Two unequal rooms joined by two doors

The hard box 0 < x < 11, 0 < y < 8 has a thin hard wall at x = 6, open for 1 < y < 2 and 3 < y < 6. Bound the lowest levels of the continuum −∇².

Bounds, including those on the lowest level's shift, are rounded outwards (lower ones down, upper ones up). Gaps, percentages and the shift come from the printed numbers.

Without the wall, the first levels are 185π²/7744 = 0.2358 and 377π²/7744 = 0.4805. With the doors shut, the first is 25π²/576 = 0.428368. At energy E, the mode sin qy with q = mπ/8 has κ = √(q² − E), and with unit value at the wall and zero at both ends, its slope drops there by D = κ(coth 6κ + coth 5κ).

Weinstein's method lowers the levels by relaxing ψ = 0 on the wall to the single condition ∫gψ dy = 0. Take g = 1 on (0, 0.75), 4 on (0.75, 1), 6 on (2, 2.25), 4 on (2.25, 2.75), 12 on (2.75, 3), 12 on (6, 6.25) and 2 on (6.25, 8), so that G = ∫g sin qy dy = [1 + 3 cos(3q/4) − 4 cos(q) + 6 cos(2q) − 2 cos(9q/4) + 8 cos(11q/4) − 12 cos(3q) + 12 cos(6q) − 10 cos(25q/4) − 2 cos(8q)]/q. At E = 0.361:

m | κ | D | G | G²/D ≤
1 | 0.45474i | −1.4226 | 9.09845 | −58.19
2 | 0.5058 | 1.020 | 1.459 | 2.09
3 | 1.0134 | 2.027 | 6.6124 | 21.58
4 | 1.4513 | 2.903 | −6.256 | 13.49
5 | 1.8693 | 3.739 | −3.022 | 2.45
6 | 2.2783 | 4.557 | 2.143 | 1.01
7 | 2.6824 | 5.365 | 2.526 | 1.19
8 | 3.0836 | 6.167 | 5.327 | 4.61
9 | 3.483 | 6.966 | 1.950 | 0.55
10 | 3.881 | 7.762 | −4.536 | 2.66

The later terms add at most 8.06, for a total of at most −0.5. A negative total means that the constraint removes the one level below E, so λ₁ ≥ 0.361. From above, let ψ solve −∇²ψ = Eψ in each room. Across the doors it is piecewise linear, with 0 at the ends and 1 at 1.5, 5 at 3.5, 6 at 4.5 and 4 at 5.5. Its transform is F = [−2 sin(q) + 4 sin(3q/2) − 2 sin(2q) − 10 sin(3q) + 9 sin(7q/2) + 3 sin(9q/2) + 6 sin(11q/2) − 8 sin(6q)]/q². At E = 0.373:

m | κ | D | F | F²D ≤
1 | 0.46775i | −1.795 | 12.355 | −273.9
2 | 0.4938 | 0.9974 | −3.302 | 10.9
3 | 1.007429 | 2.01495 | −7.18773 | 104.1
4 | 1.447 | 2.894 | 4.389 | 55.8
5 | 1.866 | 3.732 | 2.753 | 28.3
6 | 2.2757 | 4.551 | −1.473 | 9.9
7 | 2.680 | 5.360 | −0.697 | 2.7
8 | 3.0817 | 6.163 | −1.621 | 16.2
9 | 3.481 | 6.962 | 0.048 | 0.1
10 | 3.879 | 7.758 | 1.3484 | 14.2

The later terms add at most 28.7, for a total of at most −3. This has the sign of ∫|∇ψ|² − Eψ², so λ₁ ≤ 0.373. With several functions of each kind the sums become matrices, whose negative eigenvalues count the levels. The first row below starts afresh, with a constant g on each piece of wall and a single hat function in each door, and later rows subdivide these, most finely near the wall's tips.

functions g, ψ | λ₁ | λ₂ | λ₃ | λ₄ | λ₁'s gap/shift | time
3, 2 | 0.348 to 0.385 | 0.495 to 0.509 | 0.852 to 0.882 | 0.959 to 0.992 | 59% | 0.2 s
11, 8 | 0.3627 to 0.3692 | 0.4995 to 0.5017 | 0.8676 to 0.8718 | 0.9752 to 0.9797 | 10% | 0.2 s
21, 18 | 0.3649 to 0.3666 | 0.5002 to 0.5008 | 0.8690 to 0.8701 | 0.9767 to 0.9779 | 2.7% | 0.3 s
45, 40 | 0.36560 to 0.36574 | 0.5004 to 0.5006 | 0.8694 to 0.8696 | 0.9771 to 0.9773 | 0.22% | 0.6 s

The shift of λ₁ from the shut room is 0.06262 to 0.06277, and the table divides by the first. That is 33% of what removing the wall would give, with 50% of it open.